A moment hierarchy for spins 1 on a ring of 9 with a dangling site on each vertex

All 18 sites have spin s = 1. H = Σ J Sᵢ·Sⱼ over 18 bonds:
J = 1 on the path 1–2–…–9, 1–9, 1–10, 2–11, 3–12, 4–13, 5–14, 6–15, 7–16, 8–17, 9–18
It has 3.9×10⁸ states and 18 site symmetries. Enclose its ground-state energy E₀.

Bounds are rounded outwards (lower ones down, upper ones up). Gaps and percentages come from the printed bounds.

Luttinger–Tisza. As a matrix, J + diag(μ) ⪰ 0 for μ = 2.88 on {1…9} and 1 on {10…18}. Then H + ½Σ μSᵢ² is a sum of squares, and E₀ ≥ −½Σ μ s(s+1) = −½(9×2.88×2 + 9×1×2) ≥ −34.920. With s² instead, unentangled states have ⟨H⟩ ≥ −17.460.

Or split H into solvable pieces and their symmetry images, and add up the minima. S(A) sums the spins on the sites A:
  0.5 S₁·S(2,10) ≥ −0.5×1×(2 + 1) = −1.5 [18 images]
Pairs in several pieces get their full J: 2×0.5 = 1 on 1–2, 1–10 (and pairs equivalent by symmetry). So E₀ ≥ −18×1.5 = −27. Luttinger–Tisza's optimum would make 0.5 S₁·S(2,10) ≈ −1.94, below its minimum.

Singlets on 1–10, 2–11, 3–12, 4–13, 5–14, 6–15, 7–16, 8–17, 9–18 give E₀ ≤ −9×2 = −18.

Matrix-product states of spin 0 keeping 10, 30, 100 and 300 multiplets (6 s) certify E₀ ≤ −23.384, −23.430, −23.431 and −23.431. From below, minimize ⟨H⟩ over moments that obey ⟨O†O⟩ ≥ 0 for O in a growing span of operators, and two commutator conditions that any ground state meets. Quadratics are Sᵢ·Sⱼ, Sᵢ×Sⱼ and the symmetric traceless tensors SᵢᵃSⱼᵇ (also with i = j). Gaps are relative to the best trial energy, −23.431:
  the identity and the 18 spins, which is Luttinger–Tisza with the best μ (13 moments, <0.1 s): E₀ ≥ −34.915, gap 49%
  + quadratics on the 18 bonds (77 moments, <0.1 s): E₀ ≥ −24.129, gap 3.0%
  + quadratics on 45 pairs within distance 2 (220 moments, 0.2 s): E₀ ≥ −23.819, gap 1.7%
  + quadratics on all 153 pairs (726 moments, 3 s): E₀ ≥ −23.720, gap 1.2%
  + ⟨[H, Sᵢ·Sⱼ×Sₖ]⟩ = 0 (726 moments, 2 s): E₀ ≥ −23.714, gap 1.2%
  + ⟨[O†, [H, O]]⟩ ≥ 0 (726 moments, 5 s): E₀ ≥ −23.677, gap 1.0%
  + Sᵢ(Sⱼ·Sₖ) and Sᵢ·Sⱼ×Sₖ on connected sites (1131 moments, 7 s): E₀ ≥ −23.514, gap 0.35%
So −1.3064 ≤ E₀/18 ≤ −1.3017. Entanglement gains at least −17.46 + 23.431 = 5.971, and the enclosure's width, 0.083, is 1.4% of that.

The quadratics gain 11.195 in reaching −23.720. That bound falls to −24.379 (6% of the gain lost) without Sᵢ·Sⱼ, falls to −27.966 (38% of the gain lost) without Sᵢ×Sⱼ and barely changes without the tensors.

Uncertified mean ⟨Sᵢ·Sⱼ⟩ in the last relaxation (trial state in brackets), for 117 of the 153 pairs:
  distance 1: −1.011 (−0.999) on 9 pairs like 1–2, −1.601 (−1.604) on 9 pairs like 1–10
  distance 2: 0.528 (0.510) on 9 pairs like 1–3, 0.826 (0.818) on 18 pairs like 1–11
  distance 3: −0.297 (−0.280) on 9 pairs like 1–4, −0.554 (−0.537) on 18 pairs like 1–12, −0.996 (−0.985) on 9 pairs like 10–11
  distance 4: 0.096 (0.089) on 9 pairs like 1–5
  distance 5: −0.104 (−0.098) on 18 pairs like 1–14
  distance 6: 0.111 (0.105) on 9 pairs like 10–14
The pieces' gap of 15% arises as the trial state's unrounded correlations give 0.5 S₁·S(2,10) ≈ −1.30 against −1.5.

With ⟨H⟩ at most the trial energy, quadratics and commutators certify that in any ground state ⟨Sᵢ·Sⱼ⟩, averaged over the 9 pairs like 1–2, is in [−1.087, −0.927], out of [−2, 1]. Likewise S(S+1) ≤ 5.1, so the total spin is at most 1.